The order of the low levels of Li₂⁴⁺ at R = 0.3 bohr

Two electrons move in the continuum around fixed nuclei: Li(1) and Li(2) are a distance R apart, where R = 0.3. In atomic units Ĥ = h₁ + h₂ + 1/r₁₂, with h = −∇²/2 − 3/r_Li(1) − 3/r_Li(2). Energies omit the nuclear repulsion, 9/0.3 = 30. The point group is D∞h, of whose rotations about the z axis only multiples of 45° are used to sort the states. Levels are numbered 1¹Σg⁺, 2¹Σg⁺, … in each sector. How much of their order can be proved?

Bounds are rounded outwards (lower ones down, upper ones up). Gaps come from the printed numbers.

The states of h below −0.94 are counted by the eigenvalues above 1 of its Birman–Schwinger kernel. Expanding that in 1300 Sturmians, with a bound on the rest, shows that eigenvalue number 31 is at most 0.896, so there are only 30: 6×σg + 4×σu + 4×πu + 2×πg + 2×δg + δu + φu. Gaussian orbitals |i⟩ approximate those, and 2×σu + 2×πu + 3×σg + δg + πg more allow for correlation. Bounds on their residuals prove h ≥ Σ eᵢ|i⟩⟨i| − 0.94(1 − P), where P projects on all 43. These are the main ones used below, with their radius about the centre of charge and their e:

orbital | √⟨r²⟩ | e
1σg | 0.377 | −13.513
1σu | 0.820 | −4.981
1πu | 0.958 | −4.305
2σg | 1.25 | −3.877
2σu | 2.1 | −2.130
3σg | 1.8 | −2.022
1πg | 1.9 | −2.010
1δg | 1.9 | −1.981
2πu | 2.3 | −1.943
4σg | 2.6 | −1.809

Without repulsion a configuration has its bare energy, the sum of its e. A state with an electron outside P is only known to lie above −13.513 − 0.94 = −14.453, a ceiling on every bound from these orbitals. Bazley's projection restores part of the repulsion: by Cauchy–Schwarz, 1/r₁₂ is at least the operator that is (Q r₁₂ Q)⁻¹ on a set Q of configurations and 0 elsewhere, so that replacement lowers every level. Here Q holds all 1849 products, and the true Ĥ in the same space gives upper bounds (38 s). Each gap is relative to the level's distance below the one-electron ion at −13.512.

level | leading configuration (uncertified) | its bare energy | lower | upper | gap
1¹Σg⁺ | (1σg)² 99% | −13.513 − 13.513 = −27.026 | −24.518 | −24.369 | 1.4%
1³Σu⁺ | 1σg 1σu 98% | −13.513 − 4.981 = −18.494 | −17.204 | −17.188 | 0.44%
1¹Σu⁺ | 1σg 1σu 94% | −13.513 − 4.981 = −18.494 | −16.921 | −16.853 | 2.0%
1³Πu | 1σg 1πu 98% | −13.513 − 4.305 = −17.818 | −16.668 | −16.655 | 0.41%
1¹Πu | 1σg 1πu 95% | −13.513 − 4.305 = −17.818 | −16.525 | −16.486 | 1.3%
1³Σg⁺ | 1σg 2σg 98% | −13.513 − 3.877 = −17.390 | −16.481 | −16.473 | 0.27%
2¹Σg⁺ | 1σg 2σg 95% | −13.513 − 3.877 = −17.390 | −16.345 | −16.312 | 1.2%
2³Σu⁺ | 1σg 2σu 93% | −13.513 − 2.130 = −15.643 | −15.049 | −15.036 | 0.85%
2¹Σu⁺ | 1σg 2σu 86% | −13.513 − 2.130 = −15.643 | −14.991 | −14.959 | 2.2%
2³Σg⁺ | 1σg 3σg 94% | −13.513 − 2.022 = −15.535 | −14.928 | −14.907 | 1.5%
3¹Σg⁺ | 1σg 3σg 93% | −13.513 − 2.022 = −15.535 | −14.926 | −14.903 | 1.7%
1³Πg | 1σg 1πg 94% | −13.513 − 2.010 = −15.523 | −14.921 | −14.901 | 1.4%
1¹Πg | 1σg 1πg 93% | −13.513 − 2.010 = −15.523 | −14.919 | −14.898 | 1.5%
2³Πu | 1σg 2πu 92% | −13.513 − 1.943 = −15.456 | −14.910 | −14.899 | 0.79%
1³Δg | 1σg 1δg 94% | −13.513 − 1.981 = −15.494 | −14.904 | −14.885 | 1.4%
1¹Δg | 1σg 1δg 94% | −13.513 − 1.981 = −15.494 | −14.902 | −14.882 | 1.5%
2¹Πu | 1σg 2πu 87% | −13.513 − 1.943 = −15.456 | −14.874 | −14.852 | 1.6%
3³Σg⁺ | 1σg 4σg 94% | −13.513 − 1.809 = −15.322 | −14.852 | −14.843 | 0.68%
4¹Σg⁺ | 1σg 4σg 88% | −13.513 − 1.809 = −15.322 | −14.816 | −14.796 | 1.6%

The same calculation puts every other level at −14.453 or above, so exactly 6·1 + 4·2 + 5·3 + 4·6 = 53 states lie lower, counting each level's spin and spatial degeneracy. The proved order is 1¹Σg⁺ < 1³Σu⁺ < 1¹Σu⁺ < 1³Πu < 1¹Πu < 1³Σg⁺ < 2¹Σg⁺ < 2³Σu⁺ < 2¹Σu⁺ < {2³Σg⁺, 3¹Σg⁺, 1³Πg, 1¹Πg, 2³Πu, 1³Δg, 1¹Δg} < {2¹Πu, 3³Σg⁺} < 4¹Σg⁺, with chains of overlapping enclosures in braces. Within braces, 2³Σg⁺ lies below 1³Δg and 1¹Δg; 3¹Σg⁺ lies below 1¹Δg.

Separate Temple–Lehmann bounds with correlated Gaussians, listed only where they beat Bazley's and at least halve the gap, narrow 1¹Σg⁺ to [−24.37644593, −24.37644174], 1³Σu⁺ to [−17.1896250, −17.1895928], 1¹Σu⁺ to [−16.8584790, −16.8584296], 1³Πu to [−16.656717, −16.656498] and 2¹Σg⁺ to [−16.315479, −16.315439].

Where one configuration makes up at least half of both a triplet and a singlet of the same symmetry, the best of these enclosures test Hund's rule. The means are those of the pure configuration in each spin:

configuration | levels | ⟨r₁₂⟩ | ⟨1/r₁₂⟩ | singlet − triplet | lower level
1σg 1σu | 1³Σu⁺, 1¹Σu⁺ | 0.881, 0.759 | 1.36, 1.83 | [0.3311138, 0.3311954] | triplet
1σg 1πu | 1³Πu, 1¹Πu | 0.983, 0.904 | 1.22, 1.47 | [0.131498, 0.170717] | triplet
1σg 2σg | 1³Σg⁺, 2¹Σg⁺ | 1.22, 1.20 | 0.954, 1.16 | [0.157521, 0.165561] | triplet
1σg 2σu | 2³Σu⁺, 2¹Σu⁺ | 1.99, 1.98 | 0.640, 0.735 | [0.045, 0.090] | triplet
1σg 3σg | 2³Σg⁺, 3¹Σg⁺ | 1.76, 1.76 | 0.673, 0.681 | [−0.019, 0.025] | undecided
1σg 1πg | 1³Πg, 1¹Πg | 1.77, 1.77 | 0.667, 0.674 | [−0.018, 0.023] | undecided
1σg 2πu | 2³Πu, 2¹Πu | 2.19, 2.17 | 0.588, 0.650 | [0.025, 0.058] | triplet
1σg 1δg | 1³Δg, 1¹Δg | 1.80, 1.80 | 0.652, 0.658 | [−0.017, 0.022] | undecided
1σg 4σg | 3³Σg⁺, 4¹Σg⁺ | 2.52, 2.51 | 0.501, 0.559 | [0.027, 0.056] | triplet